Certifying the spin gap of an acyclic C₁₂H₁₄ non-Kekulé diradical in the Hubbard model

The molecule is C₁₂H₁₄, with the SMILES [CH2]C(=CC(=C)C=C)C=C([CH2])C=C. Its 12 carbons, numbered in that order, have one π orbital each, and the 11 bonds are 1–2–3–4–5, 6–7, 8–9–10, 11–12, 2–8, 4–6 and 9–11. The Hamiltonian is H = −t Σ hᵢⱼ + U Σ nᵢ↑nᵢ↓, where hᵢⱼ = Σσ (c†ᵢσ cⱼσ + h.c.) hops along a bond. Here t = 1 and U = 3, so energies are in units of t.

For 12 π electrons in this finite lattice model, E(S) is the lowest energy with total spin S. Which spin lies lowest, and by how much?

Bounds are rounded outwards (lower ones down, upper ones up). Gaps and ratios come from the rounded numbers.

The Hückel levels are ±2.136, ±1.848, ±1.414, ±0.765, ±0.662 and 0 (twice), so 12 free electrons leave an open shell, with two in the two orbitals at 0. That level is spanned by |1⟩ − |3⟩ + |5⟩ and |1⟩ − |8⟩ + |10⟩. Atoms 1, 3, 5, 6, 8, 10 and 11 form one sublattice, against five in the other, so Lieb's theorem gives S = 1, but not the size of the gap. The table has the first four of the seven possible spins.

S | multiplets | free electrons | E(S) ≤ (Lanczos vector)
0 | 226,512 | −13.65 | −7.297
1 | 382,239 | −13.65 | −7.460
2 | 196,625 | −12.33 | −6.751
3 | 44,044 | −10.80 | −6.006

The trial states suggest Δ = E(0) − E(1) ≈ 0.163, but a positive lower bound on Δ needs a lower bound on E(0) above −7.460. We minimize ⟨H⟩ over moments for which ⟨A†B⟩ is a positive semidefinite matrix, and verify the dual solution in interval arithmetic. The sector enters as ⟨A†Z⟩ = 0 for Z = Σnᵢ − 12 and the total Sᶻ − S and S⁺, which annihilate a multiplet's top state. Moments are averaged over particle–hole conjugation and the symmetry (3↔8, 4↔9, 5↔10, 6↔11, 7↔12). Rung 0 draws A and B from 1, cᵢσ, nᵢ, nᵢ↑nᵢ↓, cᵢ↑cᵢ↓ and the spins Sᵢ, and each later rung adds a family, all together with adjoints, spin-rotated images and i ↔ j.

rung | added | moments | seconds | E(0) ≥ | E(1) ≥ | Δ ≥ | Δ ≤
0 | – | 169 and 297 | 0.3 | −13.651 | −13.651 | −6.191 | 6.354
1 | nᵢ↓cᵢ↑ on the 12 atoms | 218 and 400 | 0.4 | −8.362 | −8.128 | −0.902 | 0.831
2 | Sᶻᵢcⱼ↑ + S⁻ᵢcⱼ↓ on the 11 bonds | 377 and 742 | 1.2 | −7.790 | −7.702 | −0.330 | 0.405
3 | Sᶻᵢcₖ↑ + S⁻ᵢcₖ↓ on the 13 pairs i, k two bonds apart | 687 and 1414 | 5.4 | −7.614 | −7.587 | −0.154 | 0.290
4 | c†ⱼ↓cᵢ↑cᵢ↓ on the 11 bonds | 1030 and 2134 | 11 | −7.608 | −7.581 | −0.148 | 0.284
5 | c†ᵢσ cⱼσ′ and cᵢσ cⱼσ′ on the 11 bonds | 1210 and 2547 | 18 | −7.591 | −7.569 | −0.131 | 0.272
6 | nᵢcⱼ↑ on the 11 bonds | 1623 and 3408 | 41 | −7.560 | −7.543 | −0.100 | 0.246

No rung proves Δ > 0: the last leaves 0.263 between the bounds on E(0), which is 1.6 times the expected gap. The differences of each rung's two lower bounds, −0.234, −0.088, −0.027, −0.027, −0.022 and −0.017 from rung 1 on, are only estimates, and rungs 1, 2, 3, 4, 5 and 6 have the sign opposite to the trial states'.

Fixing Sᶻ = 0 alone could never prove this order, since the triplet has such a component too. At rung 4 the bound with no condition on the spin is −7.635, against −7.608 for S = 0.

Some uncertified moments at rung 6, beside the symmetry-averaged trial states', are:

moment | S = 0, optimum | S = 0, trial | S = 1, optimum | S = 1, trial
⟨Sᶻ₁⟩ | 0.000 | 0.000 | 0.316 | 0.325
⟨Sᶻ₂⟩ | 0.000 | 0.000 | −0.094 | −0.117
⟨Sᶻ₃⟩ | 0.000 | 0.000 | 0.226 | 0.257
⟨Sᶻ₄⟩ | 0.000 | 0.000 | −0.071 | −0.089
⟨Sᶻ₅⟩ | 0.000 | 0.000 | 0.238 | 0.244
⟨Sᶻ₆⟩ | 0.000 | 0.000 | 0.032 | 0.039
⟨Sᶻ₇⟩ | 0.000 | 0.000 | −0.036 | −0.056
⟨h₁₂⟩ | 1.077 | 1.391 | 1.069 | 1.103
⟨h₂₃⟩ | 0.930 | 0.701 | 0.934 | 0.913
⟨h₃₄⟩ | 1.022 | 1.115 | 0.980 | 0.953
⟨h₄₅⟩ | 1.135 | 1.028 | 1.172 | 1.211
⟨h₄₆⟩ | 0.743 | 0.714 | 0.730 | 0.702
⟨h₆₇⟩ | 1.476 | 1.489 | 1.478 | 1.496
electrons per orbital at −0.765 | 1.766 | 1.754 | 1.760 | 1.762
electrons per orbital at −0.662 | 1.725 | 1.695 | 1.705 | 1.726
electrons per orbital at 0.000 | 1.000 | 1.000 | 1.000 | 1.000
electrons per orbital at 0.662 | 0.275 | 0.305 | 0.295 | 0.274

For other values of U the first rungs give these lower bounds on Δ.

U | E(1) ≤ | E(0) ≤ | difference | rung 1 | rung 2 | rung 3 | rung 4 | rung 5
1 | −11.107 | −10.996 | 0.111 | −0.322 | −0.120 | −0.052 | −0.051 | −0.037
2 | −9.059 | −8.904 | 0.155 | −0.645 | −0.234 | −0.112 | −0.108 | −0.092
4 | −6.236 | −6.081 | 0.155 | −1.064 | −0.388 | −0.170 | −0.162 | −0.146
8 | −3.582 | −3.479 | 0.103 | −1.112 | −0.376 | −0.118 | −0.111 | −0.099
16 | −1.868 | −1.812 | 0.056 | −0.753 | −0.229 | −0.044 | −0.041 | −0.035